The magnetization curve of the spin-(½, 1, 1) Heisenberg diamond chain

Each cell n ∈ ℤ has spins aₙ, bₙ and cₙ of lengths ½, 1 and 1 (ħ = 1), and

H = H₀ − h Sᶻ_total, with H₀ = Σₙ [aₙ·bₙ + aₙ·cₙ + bₙ·aₙ₊₁ + cₙ·aₙ₊₁ + 0.5 bₙ·cₙ].

Bound M, the ground state's Sᶻ per cell, for h ≥ 0.

Bounds on energies, M and h are rounded outwards (lower ones down, upper ones up). Widths come from the printed bounds.

Let e(h) be the ground-state energy per cell. At h = 3.2, the translates of

K = 0.75 a₁·b₁ + 0.25 a₂·b₂ + 0.75 a₁·c₁ + 0.25 a₂·c₂ + b₁·a₂ + c₁·a₂ + b₁·c₁ − 0.5 b₂·c₂ − 1.5 aᶻ₁ − 1.7 aᶻ₂ − 3 bᶻ₁ − 0.2 bᶻ₂ − 3 cᶻ₁ − 0.2 cᶻ₂

add up to H. The lowest sectors of K begin at −6.276 for total Sᶻ = 1 (61 states), −6.548 for 2 (40), −6.8061 for 3 (19) and −6.699 for 4 (6). So e(3.2) ≥ −6.807.

Below, L ≤ e comes in the same way from clusters of up to seven spins, with the best added operator that cancels between translates. These are separate certificates, which are not printed, and L(3.2) = −6.7777 improves on the bound from K. A matrix-product state with ⟨H₀⟩ ≤ ε and magnetization m (both rounded safely) gives e ≤ U = ε − hm, rounded up. Reversing all spins shows that M ≥ 0 for h > 0. A ground state at h is a trial state at h′, so (h′ − h)M ≤ U(h) − L(h′), and the best h′ on each side gives the last column. A cluster certificate proves M = 2.5 for h > 5.001.

h | ε | m | U | L | proved M
0 | −1.9742 | 1.5 | −1.9742 | −2 | within ±1.51
0.4 | −1.9742 | 1.5 | −2.5742 | −2.585 | 1.435 to 1.502
0.8 | −1.9742 | 1.5 | −3.1742 | −3.1814 | 1.473 to 1.502
1.2 | −1.9742 | 1.5 | −3.7742 | −3.7798 | 1.486 to 1.502
1.6 | −1.9742 | 1.5 | −4.3742 | −4.3785 | 1.491 to 1.503
2 | −1.9742 | 1.5 | −4.9742 | −4.9777 | 1.4940 to 1.5030
2.4 | −1.9742 | 1.5 | −5.5742 | −5.5773 | 1.4955 to 1.5044
2.8 | −1.9742 | 1.5 | −6.1742 | −6.1773 | 1.496 to 1.507
3.2 | −1.9742 | 1.5 | −6.7742 | −6.7777 | 1.497 to 1.513
3.6 | −1.9742 | 1.5 | −7.3742 | −7.3794 | 1.49 to 1.62
4 | −1.217 | 1.6931 | −7.9894 | −8.02 | 1.52 to 1.90
4.4 | −0.185 | 1.9395 | −8.7188 | −8.746 | 1.74 to 2.14
4.8 | 0.9591 | 2.1876 | −9.5413 | −9.572 | 1.98 to 2.40
5.2 | 2.5 | 2.5 | −10.5 | −10.5 | 2.5

The trial energy −1.9742 − 1.5h exceeds L(0.4) by at most 0.0108 and L(3.6) by at most 0.0052, so 1.5 − 0.0108/(h − 0.4) ≤ M ≤ 1.5 + 0.0052/(3.6 − h) in between. For 0.9 ≤ h ≤ 2.7, this keeps M within 1.478 to 1.506, where 3/2 is 3/5 of saturation. The trial state at h = 0 has, averaged over n, ⟨aᶻₙ⟩ = −0.390, ⟨bᶻₙ⟩ = 0.945, ⟨cᶻₙ⟩ = 0.945, ⟨aₙ·bₙ⟩ = −0.619, ⟨aₙ·cₙ⟩ = −0.619, ⟨bₙ·aₙ₊₁⟩ = −0.619, ⟨cₙ·aₙ₊₁⟩ = −0.619 and ⟨bₙ·cₙ⟩ = 1.000.

At h = 2, the rows 0.8 and 3.2 give (−3.1814 + 4.9742)/1.2 ≤ M ≤ (−4.9742 + 6.7777)/1.2. That interval depends on the cluster (a run of sites in the order a₁, b₁, c₁, a₂, …) as follows. The row a₁…c₂ beats the −6.807 of K on the same cluster, because K has only simple weights and no other added operator.

best of up to three clusters of each length, by the sum of both L | L(0.8) | L(3.2) | M(2) | width, as a part of saturation | time
a₁…a₂ | −3.532 | −6.852 | 1.20 to 1.57 | 15% | 0.07 s
a₁…b₂ | −3.43 | −6.83 | 1.28 to 1.55 | 11% | 0.2 s
a₁…c₂ | −3.20001 | −6.80001 | 1.478 to 1.522 | 1.8% | 0.4 s
first table (up to 7 spins) | −3.1814 | −6.7777 | 1.4940 to 1.5030 | 0.36% | 3 s

The rounded table can't prove an exactly flat plateau, but it limits how wide one can be. A state of magnetization M has ⟨H₀⟩ ≥ L + hM for every row of the first table. To be a ground state it must lie at or below every trial energy, which is possible only between the fields listed here for chosen values of M.

M | ⟨H₀⟩ ≥ | lowest h | highest h
1/2 | −2 | 0 | (−1.9742 + 2)/(1.5 − 0.5) ≤ 0.03
3/2 | −1.9773 | 0 | (−1.217 + 1.9773)/(1.6931 − 1.5) ≤ 3.94